Charge transfer with four strictly correlated electrons on 7 sites of a triangular lattice

A finite lattice model has four electrons, at most one per site. Along two unit vectors at 60°, the sites are A (1,0), B (2,0), C (0,1), D (1,1), E (0,2), F (1,2), G (0,3):

   A B
  C D
   E F
    G

The screened pair energy 100 exp(−r/2)/r is rounded to w = 61, 24, 18, 10 at squared distances r² = 1, 3, 4, 7. For 0 ≤ x ≤ 0.8 the mean occupations are ρ = A 0.4, B 0.2 + x, C 0.6, D 0.6, E 1 − x, F 0.6, G 0.6. A plan is a mixture of configurations (lists of occupied sites) with these means, and V(x) is the least mean repulsion of any plan.

The pair energies are
   B  C  D  E  F  G
A 61 61 61 24 18 10
B    24 61 18 24 10
C       61 61 24 18
D          61 61 24
E             61 61
F                61

Lower bounds. For a potential u on the sites, let c be the least of repulsion minus summed u over the 35 configurations. Averaging over a plan gives V(x) ≥ c + Σ u_i ρ_i(x), a line of slope u_B − u_E. Each u below is optimal at the stated x, and a configuration that attains c is in brackets.
1. At x = 0, u = (37, 0, 82, 117, 148, 111, 68) has c = 249 − 378 = −129 (ACEF) and Σuρ = 389.6 − 148x, so V ≥ 260.6 − 148x.
2. At x = 0.8, u = (51, 43, 28, 94, 22, 57, 0) has c = 212 − 179 = 33 (ABCF) and Σuρ = 158.4 + 21x, so V ≥ 191.4 + 21x.
3. Lines 1 and 2 cross at x ≈ 0.41, where u = (33, 2, 39, 82, 51, 45, 0) has c = 206 − 131 = 75 (ABEF) and Σuρ = 164.2 − 49x, so V ≥ 239.2 − 49x.
4. Lines 1 and 3 cross at x ≈ 0.22, where u = (31, 0, 45, 88, 57, 51, 6) has c = 192 − 133 = 59 (ACFG) and Σuρ = 183.4 − 57x, so V ≥ 242.4 − 57x.
5. Lines 2 and 3 cross at x ≈ 0.68, where u = (45, 14, 51, 94, 51, 57, 0) has c = 206 − 167 = 39 (ABEF) and Σuρ = 193 − 37x, so V ≥ 232 − 37x.

Upper bounds. At both ends, and wherever the highest line changes, a plan attains it:
x = 0: 0.2 ADEG + 0.2 AEFG + 0.2 BCEF + 0.2 CDEF + 0.2 CDEG costs 0.2·241 + 0.2·235 + 0.2·212 + 0.2·329 + 0.2·286 = 260.6.
Lines 1 and 4, x = 18.2/91 = 0.2: 0.4 ADEG + 0.4 BCEF + 0.2 CDFG costs 0.4·241 + 0.4·212 + 0.2·249 = 231.
Lines 4 and 3, x = 3.2/8 = 0.4: 0.2 ADEF + 0.2 ADEG + 0.2 BCDG + 0.2 BCEF + 0.2 BCFG costs 0.2·286 + 0.2·241 + 0.2·198 + 0.2·212 + 0.2·161 = 219.6.
Lines 3 and 5, x = 7.2/12 = 0.6: 0.4 BCDG + 0.2 ABEF + 0.2 ADEF + 0.2 BCFG costs 0.4·198 + 0.2·206 + 0.2·286 + 0.2·161 = 209.8.
Lines 5 and 2, x = 40.6/58 = 0.7: 0.4 BCDG + 0.3 ABEF + 0.1 ADFG + 0.1 BCDF + 0.1 BCFG costs 0.4·198 + 0.3·206 + 0.1·235 + 0.1·255 + 0.1·161 = 206.1.
x = 0.8: 0.4 BCDG + 0.2 ABEF + 0.2 ABFG + 0.2 BCDF costs 0.4·198 + 0.2·206 + 0.2·184 + 0.2·255 = 208.2.
Mixing neighbouring plans attains it in between, so V is exact throughout. Its greatest sag below its end-to-end chord is 16.5, and relative to that the largest gap was 116% with 2 lines, 8.9% with 3 and 6.0% with 4.

At a kink two potentials are optimal, so their difference stops a combination of counts n from fluctuating:
x | slope | in every optimal plan
0.2 | −148 → −57 | 91n(B) + 85n(A) + 62n(D) + 54n(C) + 31n(F) + 29n(G) = 176, and also n(BD) = 1
0.4 | −57 → −49 | n(AB) = 1
0.6 | −49 → −37 | n(EG) = 1
0.7 | −37 → 21 | 29n(B) + 6n(A) − 23n(C) − 29n(E) = 6
For any bias b between −148 and −57, V(x) − bx is least at x = 0.2.